Young-diagram inequalities for an SU(4) strip with three sites, one square and two pentagons per cell

For each n ∈ ℤ, the sites aₙ, bₙ and cₙ have four states (colours), P swaps two sites, and

H = Σₙ [P(aₙ, bₙ) + P(bₙ, cₙ) + P(aₙ, bₙ₊₁) + P(bₙ, cₙ₊₁) + P(cₙ, aₙ₊₁)].

Bound the ground-state energy per cell, e, in exact rationals.

Bounds are rounded outwards (lower ones down, upper ones up), but values after ≈ are rounded to the nearest. The gap and percentages come from the printed bounds.

Averaged over n, let x = ⟨P(aₙ, bₙ) + P(bₙ, cₙ)⟩/2, y = ⟨P(aₙ, bₙ₊₁) + P(bₙ, cₙ₊₁)⟩/2 and z = ⟨P(cₙ, aₙ₊₁)⟩, so that e = 2x + 2y + z. A block here is two groups of sites, with one coupling inside each and one between them. The sum P(A) of all swaps in a group equals Σ(column − row) over the boxes of its Young diagram, which has at most four rows and is written by row lengths. The swaps across are P(A; B) = P(A ∪ B) − P(A) − P(B), and α⊗β → γ gives the diagrams of A, B and A ∪ B. A block's lowest level, averaged over its images under the lattice's symmetries, is a linear inequality on the means, and a linear program combines these.

Single bonds give x ≥ −1, y ≥ −1 and z ≥ −1, so e ≥ −2 − 2 − 1 = −5. Such blocks of three or four gain nothing in x, y and z alone.

Blocks of five sites:
- P(a₁, a₂, c₂, c₃; b₂) is least for [211]⊗[1] → [2111], at −5 + 2 = −3, so x + y ≥ −3/2 (the last optimum had −2).
Then e = 2(x + y) + z ≥ −3 − 1 = −4. An optimal point is x = −1, y = −1/2, z = −1. Such blocks of six gain nothing in x, y and z alone.

Bring in the uncoupled p = ⟨P(bₙ, aₙ₊₁) + P(cₙ, bₙ₊₁)⟩/2, q = ⟨P(bₙ, bₙ₊₁)⟩ and r = ⟨P(bₙ, aₙ₊₂) + P(cₙ, bₙ₊₂)⟩/2, which must cancel in the end:
- 3P(b₁, b₂, a₃; c₂) − P(b₁, b₂, a₃) is least for [111]⊗[1] → [1111], at 3(−6 + 3) − (−3) = −6, tied with [21]⊗[1] → [211] and [3]⊗[1] → [31], so 3x + 3y + 3z − p − q − r ≥ −6.
- P(c₁, a₂, c₂, a₃; b₁, b₃) is least for [211]⊗[2] → [2211], at −5 + 2 − 1 = −4, tied with [22]⊗[11] → [2211], [22]⊗[2] → [222] and [31]⊗[11] → [3111], so x + y + p + r ≥ −2.
- P(a₁, b₁, a₂, c₂, c₃; b₂) is least for [221]⊗[1] → [2211], at −5 + 2 = −3, tied with [311]⊗[1] → [3111], so 2x + 2y + q ≥ −3.
Then e = (1/3)(3x + 3y + 3z − p − q − r) + (1/3)(x + y + p + r) + (1/3)(2x + 2y + q) ≥ −2 − 2/3 − 1 = −11/3 ≈ −3.6667. An optimal point is x = −1/3, y = −1, z = −1, p = 1/3, q = −1/3, r = −1.

All two-group blocks of up to six among nine consecutive sites (ordered a₁, b₁, c₁, a₂, …), with 16 unknowns, stay at −11/3. The uncoupled p, q and r were picked with hindsight, by trying subsets of the means in this program's certificate.

From above, take products of antisymmetrized blocks. A swap is −1 inside one, and between blocks its mean is the chance of equal colours. Periods of 1, 2, 3 and 4 cells were searched.
- Single sites, repeated every cell: give colour 1 to a₁, colour 2 to b₁ and colour 3 to c₁. Then x = 0, y = 0 and z = 0, so e ≤ 0.
- Pairs, repeated every three cells: antisymmetrize b₁c₁ in colours {1, 2}, a₂b₃ in colours {3, 4}, b₂c₃ in colours {1, 2} and c₂a₃ in colours {3, 4}; give colour 3 to a₁. Then x = (4×0 + 1/2 − 1)/6 = −1/12, y = (4×0 − 2×1)/6 = −1/3 and z = (2×0 − 1)/3 = −1/3, so e ≤ −7/6 ≈ −1.1667.
- Up to four sites, repeated every two cells: antisymmetrize a₁b₁b₂c₂ in a singlet and c₁a₂ in colours {1, 2}. Then x = (−2×1 + 2×1/4)/4 = −3/8, y = (−2×1 + 2×1/4)/4 = −3/8 and z = (−1 + 1/4)/2 = −3/8, so e ≤ −15/8 = −1.875.

Numerically, weighted clusters of 8 sites certify e ≥ −3.593 (0.8 s for the best cluster tried), and a matrix-product state of bond dimension 32 certifies e ≤ −2.515 (26 s). The gap between the rational bounds −11/3 and −15/8 is 1.79, about 48% of the best upper bound's depth below the infinite-temperature energy of 1.25.

The matrix-product state has x = −0.591, y = −0.473, z = −0.388, p = 0.404, q = −0.065 and r = 0.199 (uncertified).